A lower bound worked in full for H₂NN⁺, (3e, 3o)

The model geometry is planar C2v, with these bond lengths in Å: N1–N2 1.20; N2–H1, N2–H2 1.05. Angle: H1–N2–H2 118°. H is the Coulomb Hamiltonian of 3 electrons in the 3 natural orbitals of a ²B₂ CASSCF/cc-pVDZ solution, with 6 inner orbitals (5 a₁, 1 b₂) kept full.

Orbitals (C2v labels; main atomic weights):
1 (b₁): π(N1–N2); N2 2p 61%, N1 2p 39%
2 (b₂): N1 2p
3 (b₁): π*(N1–N2); N1 2p 60%, N2 2p 39%

With E_pq = Σ_σ a†_pσ a_qσ, and leaving out the constant energy of the nuclei and inner orbitals, H = Σ h_pq E_pq + ½ Σ (pq|rs)(E_pq E_rs − δ_qr E_ps). The integrals below, rounded to whole millihartrees (mEh), define this finite model, whose lower bounds say nothing about the continuum. Those not related to them by permutation symmetry are zero.
h₁₁ = −1937, h₂₂ = −1780, h₃₃ = −1612, h₁₃ = −64
(11|11) = 566, (22|22) = 678, (33|33) = 614, (11|22) = 480, (11|33) = 569, (22|33) = 541
(12|12) = 15, (13|13) = 182, (23|23) = 22
(11|13) = −38, (12|23) = 16, (13|22) = 124, (13|33) = 11

Enclose its lowest doublet energy E by a trial state and a certificate short enough to check.

Energy bounds are rounded outwards (lower ones down, upper ones up), and floors on eigenvalues and the certificate's constant are rounded down. Gaps come from the printed energies.

The determinant Φ with occupations |210⟩ has E₀ = 2h₁₁ + h₂₂ + (11|11) + 2(11|22) − (12|12) = −4143. These orthogonal functions have its spin:
E₃₁²Φ/2, with coupling to Φ (13|13) = 182, lies −2h₁₁ + 2h₃₃ − (11|11) + (33|33) − 2(11|22) + 2(22|33) + (12|12) − (23|23) = 813 above it
E₃₂E₂₁Φ, with squared norm 2 and coupling to Φ h₁₃ + (11|13) + (12|23) + (13|22) = 38
On Φ and these, H − E₀ has the lower triangle [0; 182, 813; 38, 39, 655]. The coefficients 1, −0.21, −0.04 give E ≤ −4143 − 41.9235/1.0473 ≤ −4183.03. Full CI, which is numerically exact, gives E ≤ −4183.807, so the correlation energy E₀ − E is 40.807 mEh.

On 3 electrons, H is a sum over pairs of K = (h + h′)/2 + v, where h and h′ act on the pair's two electrons and v is their repulsion. A doublet has on average 1.5 singlet and 1.5 triplet pairs. Each costs at least K's lowest eigenvalue for its spin (the D condition). The normalized pair 11 has 2×(−1937)/2 + 566 = −1371.0, and 12 has (−1937 − 1780)/2 + 480 ± 15. Here are K's blocks, as rounded lower triangles, each with a floor on its eigenvalues that was proved by exact elimination.
Singlet 11, 13, 22, 33: [−1371.0; −99.0, −1023.5; 15.0, 22.6, −1102.0; 182.0, −29.7, 22.0, −998.0] ≥ −1460.5
Singlet 12, 23: [−1363.5; 108.0, −1133.0] ≥ −1406.2
Triplet 12, 23: [−1393.5; −76.0, −1177.0] ≥ −1417.6
Triplet 13: −1387.5
So E ≥ −1.5×1460.5 − 1.5×1417.6 ≥ −4317.2, a gap of 327% of the correlation energy.

Holes give the Q condition. The full shell has the Fock elements F₁₁ = −1937 + 566 + 2×480 − 15 + 2×569 − 182 = 530, F₂₂ = −1780 + 678 + 2×480 − 15 + 2×541 − 22 = 903, F₃₃ = −1612 + 614 + 2×569 − 182 + 2×541 − 22 = 1018 and F₁₃ = 141, and the energy tr(h + F) = −2878. Its 3 holes have −F for h and the same repulsion, and form 1.5 singlet and 1.5 triplet pairs.
Singlet 11, 13, 22, 33: [36.0; −153.4, −23.0; 15.0, 22.6, −225.0; 182.0, −84.1, 22.0, −404.0] ≥ −472.7
Singlet 12, 23: [−221.5; 69.5, −397.5] ≥ −421.7
Triplet 12, 23: [−251.5; −37.5, −441.5] ≥ −448.7
Triplet 13: −387.0
So E ≥ −2878 − 1.5×472.7 − 1.5×448.7 = −4260.1, a gap of 187%.

Subtracting squares first does better. Let γ_pq = ⟨E_pq⟩ and Γ_pq,rs = Σ_στ ⟨a†_pσ a†_qτ a_sτ a_rσ⟩ = Γ_qp,sr = Γ_rs,pq in a real state, so that ⟨H⟩ = Σ h_pq γ_pq + ½ Σ (pr|qs) Γ_pq,rs. ‖B‖² is ⟨B†B⟩ summed over any spin components, P†_pq = a†_p↑a†_q↓ + a†_q↑a†_p↓ (one term if p = q), and σ_pq = a†_p σ a_q with Pauli's matrices.
s₁ = ‖P†₁₃ − 0.59P†₁₁ − 0.13P†₃₃‖² = 2.365 − 1.3481γ₁₁ − 1.0169γ₃₃ + 1.44γ₁₃ + 0.17405Γ₁₁,₁₁ + Γ₁₃,₁₃ + Γ₁₃,₃₁ + 0.00845Γ₃₃,₃₃ − 1.18Γ₁₁,₁₃ + 0.0767Γ₁₁,₃₃ − 0.26Γ₁₃,₃₃
s₂ = ‖P†₂₂ + 0.08P†₁₁‖² = 1.0064 − 0.0064γ₁₁ − γ₂₂ + 0.0032Γ₁₁,₁₁ + 0.5Γ₂₂,₂₂ + 0.08Γ₁₁,₂₂
s₃ = ‖σ₁₃ − 0.21σ₃₁ + 0.17σ₃₃ − 0.08σ₂₂‖² = 0.1323γ₁₁ + 0.0192γ₂₂ + 3.0867γ₃₃ − 0.2142γ₁₃ − 2.0882Γ₁₃,₁₃ − 1.0441Γ₁₃,₃₁ − 0.0192Γ₂₂,₂₂ + 0.0272Γ₂₃,₂₃ + 0.0544Γ₂₃,₃₂ − 0.0867Γ₃₃,₃₃ + 1.26Γ₁₁,₃₃ + 0.2528Γ₁₂,₂₃ + 0.1264Γ₁₂,₃₂ − 0.8058Γ₁₃,₃₃

In ⟨H⟩ − 250.1s₁ − 128.9s₂ − 120.2s₃, these coefficients change:
constant: −2.365×250.1 − 1.0064×128.9 ≥ −721.22
γ₁₁: −1937 + 1.3481×250.1 + 0.0064×128.9 − 0.1323×120.2 ≈ −1614.92
γ₂₂: −1780 + 128.9 − 0.0192×120.2 ≈ −1653.41
γ₃₃: −1612 + 1.0169×250.1 − 3.0867×120.2 ≈ −1728.69
γ₁₃: −128 − 1.44×250.1 + 0.2142×120.2 ≈ −462.4
Γ₁₁,₁₁: 283 − 0.17405×250.1 − 0.0032×128.9 ≈ 239.06
Γ₁₃,₁₃: 569 − 250.1 + 2.0882×120.2 ≈ 569.9
Γ₁₃,₃₁: 182 − 250.1 + 1.0441×120.2 ≈ 57.4
Γ₂₂,₂₂: 339 − 0.5×128.9 + 0.0192×120.2 ≈ 276.86
Γ₂₃,₂₃: 541 − 0.0272×120.2 ≈ 537.73
Γ₂₃,₃₂: 22 − 0.0544×120.2 ≈ 15.46
Γ₃₃,₃₃: 307 − 0.00845×250.1 + 0.0867×120.2 ≈ 315.31
Γ₁₁,₁₃: −76 + 1.18×250.1 ≈ 219.12
Γ₁₁,₂₂: 15 − 0.08×128.9 ≈ 4.69
Γ₁₁,₃₃: 182 − 0.0767×250.1 − 1.26×120.2 ≈ 11.37
Γ₁₂,₂₃: 32 − 0.2528×120.2 ≈ 1.61
Γ₁₂,₃₂: 248 − 0.1264×120.2 ≈ 232.81
Γ₁₃,₃₃: 22 + 0.26×250.1 + 0.8058×120.2 ≈ 183.88
Sharing each, unrounded, among its equal moments gives new integrals, and a new K.
Singlet 11, 13, 22, 33: [−1136.80; −8.54, −1044.50; 4.69, 22.63, −1099.69; 11.37, −33.46, 22.00, −1098.08] ≥ −1140.26
Singlet 12, 23: [−1139.16; 1.61, −1137.86] ≥ −1140.25
Triplet 12, 23: [−1169.16; 0.00, −1168.78] ≥ −1169.17
Triplet 13: at least −1159.31
So E ≥ −721.22 − 1.5×1140.26 − 1.5×1169.17 ≥ −4185.37, a gap of 3.8%, and with the short trial state −4185.37 ≤ E ≤ −4183.03.

What each square buys, with the weights optimized afresh each time:
square | E ≥ with those up to it | E ≥ with all but it
s₁ | −4213.7 | −4315.8
s₂ | −4213.5 | −4213.7
s₃ | −4185.4 | −4213.5

A semidefinite program over all squares of aa, a†a† and a†a (DQG) certifies −4184.407 (a gap of 1.5%, in 0.01 s). Adding T1 and T2′, the sums of two squares of cubic operators whose three-electron terms cancel, gives −4183.808 (exact but for rounding).